Bounds on the spin states of a dimer of edge-sharing t₂g ions with nine electrons

The cluster has six orbitals and nine electrons, with model parameters in eV:
- ion A: orbitals xz, yz and xy at ε = 0; U = 2.5, J = 0.5
- ion B: orbitals xz, yz and xy at ε = −1; U = 2.5, J = 0.5
Each atom has Σ εᵢnᵢ + U Σ nᵢ↑nᵢ↓, plus Kanamori's (U − 5J/2)nᵢnⱼ − 2J Sᵢ·Sⱼ + J(c†ᵢ↑c†ᵢ↓cⱼ↓cⱼ↑ + h.c.) for each pair of its orbitals. The hopping −t Σσ (c†ᵢσ cⱼσ + h.c.) has t = 0.8 for A(xy)–B(xy); t = −0.2 for A(xz)–B(yz) and A(yz)–B(xz).

E(S) is this finite model's lowest energy with total spin S, measured from 18.5 eV, the rounded minimum without hopping. Which spin is lowest, and how much of the Hilbert space does a proof need?

Bounds are rounded outwards (lower ones down, upper ones up, after a tiny safety margin that can shift even round values). Differences and percentages come from the printed numbers.

Write n(s) for an atom with n electrons and spin s. The atomic multiplets used below are
- A: 3(3/2) at 3; 3(1/2) at 4.5 and 5.5; 4(1) at 8.5; 4(0) at 9.5 and 11; 5(1/2) at 15; 6(0) at 22.5
- B: 3(3/2) at 0; 3(1/2) at 1.5 and 2.5; 4(1) at 4.5; 4(0) at 5.5 and 7; 5(1/2) at 10; 6(0) at 16.5

Sort the states of spin S into classes by the multiplet on each atom. If a state's parts have lengths xₖ, then ⟨H⟩ ≥ Σ fₖxₖ² − 2Σ τₖₗxₖxₗ, where fₖ is class k's atomic energy and τₖₗ, for l < k, is the norm of the hopping between two classes. So this comparison matrix's lowest eigenvalue bounds E(S) from below. H also conserves the parity of the electron count in each of {A(xz), B(yz)}, {A(yz), B(xz)} and {A(xy), B(xy)}, so each parity sector can have its own matrix, and E(S) is at least the least of their bounds. Numerically a lowest state lies in (even, odd, even) for S = 1/2 and (odd, odd, odd) for S = 3/2. There the matrix has 10 classes for S = 1/2 and four classes for S = 3/2.

class | A B | f | τ to earlier rows, S = 1/2 | τ to earlier rows, S = 3/2 | x² at the bound, S = 3/2 | true weight
1 | 4(1) 5(1/2) | 0 | – | – | 0.671 | 0.700
2 | 3(3/2) 6(0) | 1 | no such state | 0.849 to 1 | 0.141 | 0.131
3 | 4(0) 5(1/2) | 1 | – | no such state | – | –
4 | 5(1/2) 4(1) | 1 | 0.100 to 1, 0.825 to 3 | 0.890 to 1 | 0.183 | 0.167
5 | 5(1/2) 4(0) | 2 | 0.825 to 1, 0.536 to 3 | no such state | – | –
6 | 3(1/2) 6(0) | 2.5 | 0.714 to 1, 0.458 to 3 | no such state | – | –
7 | 4(0) 5(1/2) | 2.5 | 0.583 to 4, 0.350 to 5 | no such state | – | –
8 | 3(1/2) 6(0) | 3.5 | 0.714 to 1, 0.428 to 3, 0.163 to 7 | no such state | – | –
9 | 5(1/2) 4(0) | 3.5 | 0.583 to 1, 0.350 to 3, 0.0667 to 7 | no such state | – | –
10 | 6(0) 3(3/2) | 4 | no such state | 0.849 to 4 | 0.005 | 0.002
11 | 6(0) 3(1/2) | 5.5 | 0.714 to 4, 0.458 to 5 | no such state | – | –
12 | 6(0) 3(1/2) | 6.5 | 0.714 to 4, 0.428 to 5, 0.163 to 9 | no such state | – | –

With their entries unrounded, the matrices' lowest eigenvalues are at least −0.818 and −0.854. Next, keep all states below a cut in f. Alone they give an upper bound. Keeping their coupling to the rest, whose own block is replaced by floors from its comparison matrix, gives a lower bound. For S = 3/2 the cuts keep 9, 19 and 20 of 20 states. The last row is a verified diagonalization, and the others took 0.1 s in all.

method | E(1/2) | E(3/2)
classes by charge alone | ≥ −1.147 | ≥ −0.854
classes by multiplet | ≥ −1.153 | ≥ −0.854
classes by multiplet and parity | ≥ −0.818 | ≥ −0.854
cut at 1 eV | [−0.818, 0.001] | [−0.781, 0.001]
cut at 3 eV | [−0.707, −0.517] | [−0.719, −0.710]
cut at 6 eV | [−0.707, −0.701] | [−0.719, −0.718]
all states | [−0.7062, −0.7061] | [−0.7186, −0.7185]

For S = 3/2 the multiplet bound in the sector shown misses the last row's upper end by 0.1355 eV, or 19% of |E(3/2)|, which measures the gain from hopping. Making the true state's couplings between classes all negative changes nothing, so the slack comes from its parts not attaining the norms and floors. Finer classes needn't help: for S = 1/2, splitting the charge classes by multiplet lowers the bound. The ground state is a quartet, and the doublet is 12.3 to 12.5 meV higher. Given its upper bound, the rows down to the cut at 3 eV already exclude the other spin shown.

With every hopping scaled, the bound by multiplet and parity and a numerical eigenvector give these brackets.

factor | E(1/2) | E(3/2) | width/|E(3/2)|
0.25 | [−0.0503, −0.0478] | [−0.088, −0.070] | 26%
0.5 | [−0.206, −0.189] | [−0.297, −0.245] | 21%
1.5 | [−1.659, −1.405] | [−1.474, −1.248] | 18%
2 | [−2.582, −2.184] | [−2.120, −1.800] | 18%